Delsarte–Yudin bounds for 57 particles on the sphere S² with the Riesz repulsion 1/r^(3/2)

N = 57 classical particles lie on the unit sphere in ℝ³, and r is the chord between two. The energy E sums 1/r^(3/2) over all 1596 pairs, and E₀ is its minimum.

Bounds are rounded outwards (lower ones down, upper ones up). Gaps come from the printed bounds, and shares of the gap are rounded so that they add up.

With t = x·y = 1 − r²/2, a pair has f(t) = 1/(2 − 2t)^(3/4). The zonal polynomials of S² are P₁ = t, P₂ = (3t² − 1)/2, P₃ = (5t³ − 3t)/2, P₄ = (35t⁴ − 30t² + 3)/8, P₅ = (63t⁵ − 70t³ + 15t)/8, P₆ = (231t⁶ − 315t⁴ + 105t² − 5)/16, P₇ = (429t⁷ − 693t⁵ + 315t³ − 35t)/16, … By the addition theorem, each structure factor S_k = 1 + (2/57) Σ_pairs P_k(t) is a sum of squares. For h = Σ c_k P_k,
E = 1624.5 c₀ − 28.5 h(1) + Σ_pairs (f − h) + 28.5 Σ_(k≥1) c_k S_k,
so E₀ ≥ 1624.5 c₀ − 28.5 h(1) if h ≤ f and c₁, c₂, … ≥ 0.

Where should h touch f? The uniform moments are ⟨t^j⟩ = 0, 1/3, 0, 1/5, 0, 1/7, 0, 1/9, 0, … If S₁ to S_m vanished, a particle's 56 partners would have Σ t^j = 57⟨t^j⟩ − 1 = −1, 18, −1, 52/5, −1, 50/7, −1, 16/3, −1, … up to j = m. Rule m, the Gauss or Radau quadrature for these sums, puts w partners at each root t of a polynomial. As f's derivatives are nonnegative, its Hermite interpolant there is an h ≤ f. Each has c_k ≥ 0, and proves E₀ ≥ 28.5 Σ w f. The last column is the rule's own 1 + Σ w P_(m+1)(t), which no real configuration can make negative. The table skips some m, and its entries are calculated from the unrounded t and w.
m | polynomial | t (w) | f(t) | lower bound | S_(m+1)
1 | 56t + 1 | −0.018 (56) | 0.5868 | 936 | −27
2 | (t + 1)(55t − 17) | −1 (13.99), 0.309 (42.01) | 0.3536, 0.7846 | 1080 | −29
3 | 53t² + 2t − 17 | −0.586 (27.95), 0.548 (28.05) | 0.4208, 1.078 | 1197 | −20
4 | (t + 1)(85t² − 30t − 17) | −1 (6.2), −0.304 (28.62), 0.657 (21.17) | 0.3536, 0.4872, 1.327 | 1260 | −21
6 | (t + 1)(525t³ − 185t² − 225t + 37) | −1 (3.48), −0.585 (18.3), 0.154 (21.64), 0.784 (12.59) | 0.3536, 0.4208, 0.6738, 1.878 | 1343.7 | −16
7 | 1435t⁴ + 140t³ − 1170t² − 60t + 111 | −0.865 (9.65), −0.357 (18.1), 0.305 (18.15), 0.819 (10.1) | 0.3726, 0.4728, 0.7815, 2.145 | 1367.9 | −13
10 | (t + 1)(2079t⁵ − 525t⁴ − 1890t³ + 350t² + 315t − 25) | −1 (1.51), −0.812 (8.7), −0.418 (13.23), 0.076 (14.28), 0.541 (11.69), 0.866 (6.59) | 0.3536, 0.3807, 0.4576, 0.6307, 1.066, 2.683 | 1397.84 | −8.7
12 | (t + 1)(2145t⁶ − 66t⁵ − 2475t⁴ + 60t³ + 675t² − 10t − 25) | −1 (1.03), −0.870 (6.09), −0.586 (9.82), −0.201 (11.8), 0.217 (11.72), 0.597 (9.63), 0.874 (5.91) | 0.3536, 0.3719, 0.4206, 0.5182, 0.7146, 1.176, 2.809 | 1401.68 | −0.96
13 | 3432t⁷ + 3003t⁶ − 4158t⁵ − 3465t⁴ + 1260t³ + 945t² − 70t − 35 | −0.977 (1.89), −0.841 (5.99), −0.564 (9.57), −0.188 (11.55), 0.223 (11.55), 0.599 (9.55), 0.874 (5.9) | 0.3566, 0.3762, 0.4251, 0.5224, 0.7186, 1.180, 2.811 | 1401.75 | 11
At m = 14, the rule has a root outside (−1, 1). Rule 13 has S₁₅ = 5.9, S₁₆ = −7.3, S₁₇ = 1.5, S₁₈ = −0.81, S₁₉ = 0.68.

For an explicit h of degree 6, round the nodes to −1, −0.6, −0.6, 0.2, 0.2, 0.8, 0.8 (doubled where h is tangent). Calculated unrounded and shown to 4 decimals, f's divided differences are
order 0: 0.3536, 0.418, 0.418, 0.7029, 0.7029, 1.9882, 1.9882
order 1: 0.161, 0.1959, 0.3562, 0.659, 2.1421, 7.4557
order 2: 0.0872, 0.2004, 0.3785, 2.4718, 8.856
order 3: 0.0943, 0.2227, 1.4952, 10.6402
order 4: 0.107, 0.909, 6.5322
order 5: 0.4455, 4.0166
order 6: 1.9839
h = 0.3536 + 0.161(t + 1) + 0.0872(t + 1)(t + 0.6) + 0.0943(t + 1)(t + 0.6)² + 0.107(t + 1)(t + 0.6)²(t − 0.2) + 0.4455(t + 1)(t + 0.6)²(t − 0.2)² + 1.9839(t + 1)(t + 0.6)²(t − 0.2)²(t − 0.8)
= 0.5767 + 0.5745t + 0.4535t² − 0.8628t³ − 0.5194t⁴ + 2.4294t⁵ + 1.9839t⁶
= 0.9074 + 1.098 P₁ + 0.9502 P₂ + 0.7346 P₃ + 0.4996 P₄ + 0.3085 P₅ + 0.1374 P₆.
Here f − h = (t + 1)(t + 0.6)²(t − 0.2)²(t − 0.8)² f⁽⁷⁾(ξ)/5040 ≥ 0, h(1) = 4.636 and E₀ ≥ 1341.

Rule 13 violates S₁₆ ≥ 0. Linear programs go further, with h ≤ f proved in interval arithmetic.
degree | k > 13 held at S_k ≈ 0 | nearest shells t (w) with w ≥ 0.01, uncertified | lower bound | next S_k ≤ −0.002 (k ≤ 36) | seconds
16 | 16 | 0.229 (11.26), 0.6 (9.5), 0.874 (5.89) | 1401.77 | S₁₇ = −3.4 | 0.06
17 | 15, 16, 17 | 0.244 (10.18), 0.601 (9.39), 0.874 (5.88) | 1401.81 | S₁₈ = −3.6 | 0.06
18 | 16, 17, 18 | 0.312 (5.57), 0.606 (9.05), 0.874 (5.85) | 1401.91 | S₁₉ = −3.0 | 0.06
19 | 15, 16, 17, 18, 19 | 0.387 (3.45), 0.612 (8.59), 0.875 (5.83) | 1401.99 | S₂₀ = −3.7 | 0.05
36 | 15, 16, 17, 18, 19, 20, 21, 22, 23, 26, 27, 30, 31, 32, 33, 34, 35, 36 | 0.533 (4.85), 0.64 (5.39), 0.875 (5.76) | 1402.15 | – | 0.1

The best of 1000 numerical descents has, numerically, the point group D3, 10 kinds of site and the Delaunay coordinations 5 (×12), 6 (×45), with t from −0.996 to 0.893. Its verified energy gives 1402.15 ≤ E₀ ≤ 1403.58. Random positions average 2257.1, so the correlation energy (the amount that the upper bound saves) is 853.5. Relative to the correlation energy, the gap is 55% at degree 1, 38% at 2, 24% at 3, 17% at 4, 7.0% at 6, 4.2% at 7, 0.67% at 10, 0.22% at 12, 0.21% at 13, 0.21% at 16, 0.21% at 17, 0.20% at 18, 0.19% at 19 and 0.17% at 36.

Of the remaining gap of 1.43, Σ (f − h) supplies 49.9% (all shares are uncertified, and from unrounded values). Here the trial's pairs are assigned to the relaxed optimum's nearest shell in t, for the first 7 of 16:
r | partners, relaxed | partners, trial | share of gap
0.499 | 5.76 | 5.79 | 46.2%
0.849 | 5.39 | 4.95 | 3.6%
0.967 | 4.85 | 4.84 | 0.1%
1.102 | 0.071 | 1.47 | under 0.1%
1.241 | 9.06 | 6.95 | under 0.1%
1.375 | 3.44 | 5.26 | under 0.1%
1.518 | 2.08 | 2.63 | under 0.1%
The S_k supply 50.1%, with 24.7% from those that the next table leaves out. Forbidding P_k at degree 36 adds the last column to the relative gap. A 0 means zero within the solvers' tolerance.
k | c_k | relaxed S_k | trial S_k | share of gap | loss
1 | 1.30 | 0 | 0 | 0% | 88%
2 | 1.26 | 0 | 0.00019 | 0.5% | 49%
11 | 0.0302 | 0 | 0.010 | 0.6% | 0.43%
12 | 0.00813 | 0 | 0.17 | 2.8% | 0.076%
13 | 0 | 1.7 | 4.4 | 0% | 0
14 | 0 | 10 | 4.9 | 0% | 0
15 | 0.00332 | 0 | 1.3 | 8.5% | 0.0083%
16 | 0.00665 | 0 | 0.65 | 8.6% | 0.025%
17 | 0.00833 | 0 | 0.26 | 4.4% | 0.020%

No slack term can exceed the gap, so a ground state has every r ≥ 0.27 (by interval bounds on the last f − h; the trial's least is 0.462) and S₁ ≤ 1.43/(28.5c₁) ≤ 0.039, or |Σx| ≤ 1.5.